Three lower bounds compared for a quartic-plus-sextic potential on the line

(a) A particle on the line has H = −d²/dx² + V with V = x⁶/2 + x⁴/4 (ħ²/2m = 1). E₀ is its lowest energy among odd states. Bound E₀ by a solvable potential, by a factorization and by Temple's inequality.
(b) As in (a), with V = x⁶ + x⁴/4.

Bounds are rounded outwards (lower ones down, upper ones up), and energy variances are rounded up. Gaps, percentages and ratios of misses come from the rounded numbers as printed.

(a) Writing ψ = xf(|x|) makes f a radial function in 3 dimensions, with ∇²f = f″ + 2f′/x and weight x². Below, x stands for |x|.

The harmonic potential V₀ = 9x²/4 has levels eₙ = (3/2)(4n + 3). Since
  V − V₀ + 61/40 = x⁶/2 + x⁴/4 − 9x²/4 + 61/40 = (x² − 1)²(x²/2 + 5/8) + (5/8)(x² − 6/5)² ≥ 0
min–max gives E₀ ≥ 9/2 − 61/40 = 119/40.

For real W(x), integrating ‖f′ + Wf‖² by parts gives H = A†A + U, with A = d/dx + W and U = V + div W − W², where div W = W′ + 2W/x (it is enough to treat f that vanish near x = 0). As A†A ≥ 0, E₀ ≥ inf U, and a number lies under U if the difference can be written with no negative term. With W = bx³ + ax, U = (1/2 − b²)x⁶ + (1/4 − 2ab)x⁴ + (5b − a²)x² + 3a, and inf U is largest near a = 1.26 and b = 0.433. For W = 13x³/30 + 19x/15,
  div W = 13x²/6 + 19/5 and W² = 169x⁶/900 + 247x⁴/225 + 361x²/225
  U = 281x⁶/900 − 763x⁴/900 + 253x²/450 + 19/5
  U − 151/40 = 281x⁶/900 − 763x⁴/900 + 253x²/450 + 1/40 = (x² − 11/8)²(281x²/900 + 13/1200) + 11x²/6400 + 347/76800 ≥ 0
so E₀ ≥ 151/40 = 3.775.

Let E₁ be the next level in this sector. The harmonic potential V₀ = 4x² has levels eₙ = 2(4n + 3). Since
  V − V₀ + 31/8 = x⁶/2 + x⁴/4 − 4x² + 31/8 = (x² − 3/2)²(x²/2 + 31/18) + x⁴/36 + x²/24 ≥ 0
min–max gives E₁ ≥ 14 − 31/8 = 81/8. If E₁ ≥ ρ, then (H − E₀)(H − ρ) ≥ 0, so a state of mean energy η < ρ and variance σ² gives Temple's bounds η − σ²/(ρ − η) ≤ E₀ ≤ η.

For f = φ = e^(−x²), (H − 6)f = (x⁶/2 + x⁴/4 − 4x²)φ. Averaging over the normalized φ², ⟨xⁿ⁺²⟩/⟨xⁿ⟩ = (n + 3)/4, so ⟨x²⟩ = 3/4, ⟨x⁴⟩ = 15/16, ⟨x⁶⟩ = 105/64, ⟨x⁸⟩ = 945/256, ⟨x¹⁰⟩ = 10395/1024 and ⟨x¹²⟩ = 135135/4096. Then
  (f, (H − 6)f) = ⟨x⁶/2 + x⁴/4 − 4x²⟩ = 105/128 + 15/64 − 3 = −249/128
  ‖(H − 6)f‖² = ⟨x¹²/4 + x¹⁰/4 − 63x⁸/16 − 2x⁶ + 16x⁴⟩ = 135135/16384 + 10395/4096 − 59535/4096 − 105/32 + 15 = 130575/16384
so η = 6 − 249/128 = 519/128 and σ² = 130575/16384 − (249/128)² < 4.19. Thus E₀ ≥ 519/128 − 4.19/(81/8 − 519/128) > 3.364.

So 3.775 ≤ E₀ ≤ 4.055, a gap of 7.2% of the height above the bottom of the well. Numerically (uncertified) E₀ ≈ 3.9099. On the same scale the lower bounds 2.975, 3.775 and 3.364 miss it by 24%, 3.5% and 14%, and the upper by 3.7%. Here the factorization comes 0.5459/0.1349 ≈ 4.0 times closer than Temple's inequality.

(b) The harmonic potential V₀ = 9x²/4 has levels eₙ = (3/2)(4n + 3). Since
  V − V₀ + 7/6 = x⁶ + x⁴/4 − 9x²/4 + 7/6 = (x² − 4/5)²(x² + 175/96) + 13x⁴/480 + 2x²/75 ≥ 0
min–max gives E₀ ≥ 9/2 − 7/6 = 10/3.

With W = bx³ + ax, U = (1 − b²)x⁶ + (1/4 − 2ab)x⁴ + (5b − a²)x² + 3a, and inf U is largest near a = 1.46 and b = 0.598. For W = 3x³/5 + 29x/20,
  div W = 3x² + 87/20 and W² = 9x⁶/25 + 87x⁴/50 + 841x²/400
  U = 16x⁶/25 − 149x⁴/100 + 359x²/400 + 87/20
  U − 87/20 = 16x⁶/25 − 149x⁴/100 + 359x²/400 = (16/25)x²(x² − 149/128)² + 31x²/1024 ≥ 0
so E₀ ≥ 87/20 = 4.35.

The harmonic potential V₀ = 25x²/4 has levels eₙ = (5/2)(4n + 3). Since
  V − V₀ + 23/4 = x⁶ + x⁴/4 − 25x²/4 + 23/4 = (x² − 3/2)²(x² + 2) + (5/4)(x² − 1)² ≥ 0
min–max gives E₁ ≥ 35/2 − 23/4 = 47/4.

For f = φ = e^(−5x²/4), (H − 15/2)f = (x⁶ + x⁴/4 − 25x²/4)φ. Averaging over the normalized φ², ⟨xⁿ⁺²⟩/⟨xⁿ⟩ = (n + 3)/5, so ⟨x²⟩ = 3/5, ⟨x⁴⟩ = 3/5, ⟨x⁶⟩ = 21/25, ⟨x⁸⟩ = 189/125, ⟨x¹⁰⟩ = 2079/625 and ⟨x¹²⟩ = 27027/3125. Then
  (f, (H − 15/2)f) = ⟨x⁶ + x⁴/4 − 25x²/4⟩ = 21/25 + 3/20 − 15/4 = −69/25
  ‖(H − 15/2)f‖² = ⟨x¹² + x¹⁰/2 − 199x⁸/16 − 25x⁶/8 + 625x⁴/16⟩ = 27027/3125 + 2079/1250 − 37611/2000 − 21/8 + 375/16 = 307971/25000
so η = 15/2 − 69/25 = 237/50 and σ² = 307971/25000 − (69/25)² < 4.71. Thus E₀ ≥ 237/50 − 4.71/(47/4 − 237/50) > 4.06.

So 4.35 ≤ E₀ ≤ 4.74, a gap of 8.6% of the height above the bottom of the well. Numerically (uncertified) E₀ ≈ 4.527. On the same scale the lower bounds 3.33, 4.35 and 4.06 miss it by 26%, 3.9% and 10%, and the upper by 4.7%. Here the factorization comes 0.467/0.177 ≈ 2.6 times closer than Temple's inequality.